The ground-state spin of Fe₈ as a cubane with a dangling site on each vertex

All 8 sites are Fe³⁺ (s = 5/2). H = Σ J Sᵢ·Sⱼ over 10 bonds (model values, cm⁻¹):
J = 50 on 1–2, 1–3, 1–4, 2–3, 2–4, 3–4
J = 10 on 1–5, 2–6, 3–7, 4–8
Without diagonalizing, which total spin from 0 to 20 has the least energy E(S)? M is the total Sᶻ.

Bounds are rounded outwards (lower ones down, upper ones up). Differences and the percentage come from the printed bounds.

Lieb–Mattis fails on the loop 1–2–3–1, with its 3 antiferromagnetic bonds. A best collinear state turns 3, 4, 5, 6 down and frustrates 1–2, 3–4, for an energy −2125 + 2×625 = −875 and |M| = 0.

S(A) sums the spins on the sites A, and a ⊗ b → c gives the sizes of two spins and of their sum. In a coupled state Sᵢ acts as gᵢS(A) (projection theorem), with g = 1 at first. Joining A to B adds the energy K times the product S(A)·S(B), where K = Σ J gᵢgⱼ over the bonds between them:
  Align S(1,8) to 5: g = 1/2.
  Align S(2,7) to 5: g = 1/2.
  Align S(3,6) to 5: g = 1/2.
  Align S(4,5) to 5: g = 1/2.
  S(1,8) with S(4,5), 5 ⊗ 5 → 0: product (0 − 30 − 30)/2 = −30, K = 50×(1/2)×(1/2) + 2×10×(1/2)×(1/2) = 17.5, energy −525.
  S(2,7) with S(3,6), 5 ⊗ 5 → 0: product (0 − 30 − 30)/2 = −30, K = 50×(1/2)×(1/2) + 2×10×(1/2)×(1/2) = 17.5, energy −525.
So min E ≤ −2×525 = −1050, with S = 0. A matrix-product state certifies E(0) ≤ −1092.8. Any sector with a lower bound above that is out.

Split H − 30M into solvable pieces, whose minima add up to a lower bound. M′ is a piece's own M:
  10 S₁·S₅ − 30M′ is least at 5/2 ⊗ 5/2 → 2: 10×(−5.75) − 30×2 = −117.5; likewise S₂·S₆, S₃·S₇ and S₄·S₈
  25 S(1,2,3,4)² is least at spin 0: 25×0 = 0
The pieces' fields total 30 on every site. Subtract the squares' s(s+1) terms, 875. The sum is −4×117.5 − 875 = −1345, so at M = S, E(S) ≥ −1345 + 30S. That reaches −1092.8 at S ≈ 8.41, and excludes S ≥ 9.

A moment bound minimizes ⟨H⟩ requiring only ⟨O†O⟩ ≥ 0 for spin polynomials O of a given degree (at degree 3, scalars and vectors on connected sites), and that S² acts as S(S+1) in the moments used. Optimality adds two facts about a sector's lowest state: ⟨[H, Sᵢ·Sⱼ×Sₖ]⟩ = 0, and ⟨[O, [H, O]]⟩ ≥ 0 for O = Σ c Sᵢ·Sⱼ. Certified bounds on E(S) (costs are for S = 0), with a dash where one wasn't run:
S | multiplets | degree 1 (4 moments, <0.1 s) ≥ | degree 2 (36, <0.1 s) ≥ | + optimality (36, <0.1 s) ≥ | + degree 3 (94, <0.1 s) ≥ | trial ≤
0 | 2666 | −1225.1 | −1108.7 | −1107.6 | −1097.1 | −1092.8
1 | 7700 | −1222.5 | −1106.8 | −1106.0 | −1095.3 | −1088.0
2 | 11,900 | −1217.5 | −1103.0 | −1102.1 | −1091.4 | –
3 | 14,875 | −1209.7 | −1097.1 | −1095.6 | −1084.8 | –
4 | 16,429 | −1199.1 | −1088.4 | – | – | –
5 | 16,576 | −1185.3 | −1076.8 | – | – | –
6 | 15,520 | −1168.0 | −1061.8 | – | – | –
7 | 13,600 | −1146.4 | −1042.4 | – | – | –
8 | 11,200 | −1119.8 | −1017.0 | – | – | –
The spins not listed are already excluded.

Degree 1 removes none; degree 2 removes S = 4 to 8; optimality removes none; degree 3 removes S = 2 and 3. E(0) is enclosed to 4.3 cm⁻¹ (0.39% of 1092.8). The bounds don't decide between S = 0 and 1. The trial energy for S = 1 is 4.8 cm⁻¹ above that for 0, and E(1) is enclosed to 7.3.

Uncertified, symmetrized ⟨Sᵢ·Sⱼ⟩ at S = 0 in the last relaxation (trial state in brackets), for one bond of each symmetry class: −2.72 (−2.71) on 1–2, −7.02 (−7.01) on 1–5.